Weighted cluster bounds for the Kondo lattice model on the kagome lattice at n = 5/3

Spin-½ electrons move on an infinite two-dimensional lattice with sites A, B and C in each cell. Each site i also has a localized spin ½, labelled i′. Each cell's bonds, with the far end's cell offset in brackets, are A–B, A–C, B–C, B–A(1,0), C–A(0,1), B–C(1,−1). Each site has four bonds.

  H = −Σ_bonds t T_ij + Σ_sites J_K S_i·S_i′,

with T_ij = Σ_σ (c†_iσ c_jσ + h.c.), n_i = n_i↑ + n_i↓ and S_i the spin at i. Here t = 1 and J_K = 4. There are n = 5/3 electrons per site, or 5 per cell, and e is the ground-state energy per site. How well do clusters of 2 to 5 sites, and stars, bound e from below?

Bounds are rounded outwards (lower ones down, upper ones up), and levels are rounded down unless marked “about”. Unless stated otherwise, gaps and percentages come from the printed numbers.

Single bonds. Sharing each site's terms equally among its bonds writes H as a sum of two-site operators h.
  6 per cell: h = −T_12 + (S_1·S_1′ + S_2·S_2′). With N = 0 to 4 electrons the lowest levels are 0, −0.25 − 0.5√7 ≥ −1.5729, −2.3074, −0.25 − 0.5√7 ≥ −1.5729 and 0.
A bond holds N = 10/3 on average, and the cheapest mixture has N = 3 and 4, with weights 2/3 and 1/3, so e ≥ 2 × [2/3 × (−1.5729) + 1/3 × (0)] = −2.0972.

Stars. Give each site its own terms, with μ = 3.8, and half of each of its bonds. Its neighbours then enter through a single orbital 2, with hopping ½√(Σt²).
  Σt² = 4 × 1², so h = −T_12 + 4 S_1·S_1′ − 3.8 n_1, with lowest levels 0, −3.4 − 0.2√314 ≥ −6.9441, −8.2653, −7.2 − 0.2√29 ≥ −8.2771 and −7.6 for N = 0 to 4.
So e ≥ [3 × (−8.2771) + 3.8 × 5]/3 ≥ −1.9438.

Upper bounds come from trial states. Uncorrelated sites, filled at random so as to minimize just the on-site terms, have energy −1. A Fermi sea among frozen local spins (a net spin of 0.33 per site) gives e ≤ −0.9999. Separate strips holding 5/6 of the bonds, in matrix-product states of bond dimension 120, give e ≤ −1.4398. A gap is the distance from a lower bound to −1.4398, relative to the energy −1 + 1.4398 = 0.4398 gained over the uncorrelated sites.

Anderson's clusters. Averaging a ground state over the lattice's symmetries keeps its energy and gives equivalent terms equal means. All sites are equivalent. So if a cluster operator h has the same total coefficient, for each type of term, as one cell of H − μ Σ n_i, then 3e − 5μ = ⟨h⟩, which is at least the lowest level λ of h over all sectors of particle number and Sᶻ. Each bound has its own best μ, and a cluster's means refer to a mixture of the lowest states of h with the right density. The table gives the lower bound on e when each total is shared equally, and when the shares are optimized. Sites are named by position, so B10 is site B of cell (1,0).
row | sites | shape | bonds | largest sector | equal weights | optimized | gap | seconds
(a) | A00 B00 C00 | triangle | 3 | 56 | −1.6667 | −1.6667 | 52% | <0.1
(b) | A00 B00 C00 A01 | triangle, one dangling site | 4 | 346 | −1.7244 | −1.6318 | 44% | 0.3
(c) | A01 B01 C01 C10 A11 | two triangles | 6 | 2252 | −1.6017 | −1.5787 | 32% | 1
With equal weights (b) loses to some smaller cluster.

Number the sites as listed, from 1. Row (b) has bonds 12 13 23 34. Its optimized weights, at μ = 4.25, round to
  h = −1.7 T_12 − 3.66(T_13 + T_23)/2 − 0.64 T_34 + 6.15(S_1·S_1′ + S_2·S_2′)/2 + 2.82 S_3·S_3′ + 3.03 S_4·S_4′ − 6.86(n_1 + n_2)/2 − 3.54 n_3 − 2.35 n_4.
With 0, 1, 2, … electrons the lowest levels are about 0.00, −8.61, −15.02, −19.79, −23.99, −25.91, −26.148, −26.145, −25.50. The proved minimum gives e ≥ [−26.1480 + 4.25 × 5]/3 ≥ −1.6327. A separate certificate, not shown, has less rounded coefficients, and its own minimum over all particle numbers gives −1.6318.

Row (c) has bonds 12 13 23 24 25 45. In its certificate, at μ = 4.24, h is the sum over rows of the coefficient times the average of the operators.
operators | equal share | mean at equal shares (uncertified) | optimized coefficient, rounded
T_ij, total −6:
  T_12, T_23, T_24, T_25 | 2/3 | 0.35 | −4.32
  T_13, T_45 | 1/3 | 0.28 | −1.68
S_i·S_i′, total 12:
  S_1·S_1′, S_3·S_3′, S_4·S_4′, S_5·S_5′ | 4/5 | −0.20 | 9.43
  S_2·S_2′ | 1/5 | −0.39 | 2.57
n_i, total −12.72:
  n_1, n_3, n_4, n_5 | 4/5 | 1.71 | −9.33
  n_2 | 1/5 | 1.48 | −3.39
The levels are about 0.00, −6.81, −11.84, −16.25, −19.90, −23.45, −25.10, −25.88, −25.936, −25.936, −25.44. The proved minimum gives e ≥ [−25.9362 + 4.24 × 5]/3 ≥ −1.5788. A separate certificate with less rounded coefficients gives −1.5787. Equal weights let ⟨n_1⟩ exceed ⟨n_2⟩ by 0.23, and the optimum brings both to about 1.67.

Reweighting (c) gains 0.0230, or 14% of its gap at equal weights. By the unrounded bounds of separate runs, reweighting only n_i gives 72% of that gain, only S_i·S_i′ gives 71% and only T_ij gives 6%. Reweighting all but n_i gives 72%, all but S_i·S_i′ gives 98% and all but T_ij gives 78%.

The gap 0.1389 of (c) splits among the terms of H by the difference of their uncertified means:
term | coefficient per site | mean in the bound | in the best trial state | part of the gap
T_ij | −2 | 0.3106 | 0.2402 | 0.141
S_i·S_i′ | 4 | −0.2394 | −0.2399 | −0.002

Result: −1.5787 ≤ e ≤ −1.4398, a gap of 32%. The lower bound comes from the separate certificate for row (c).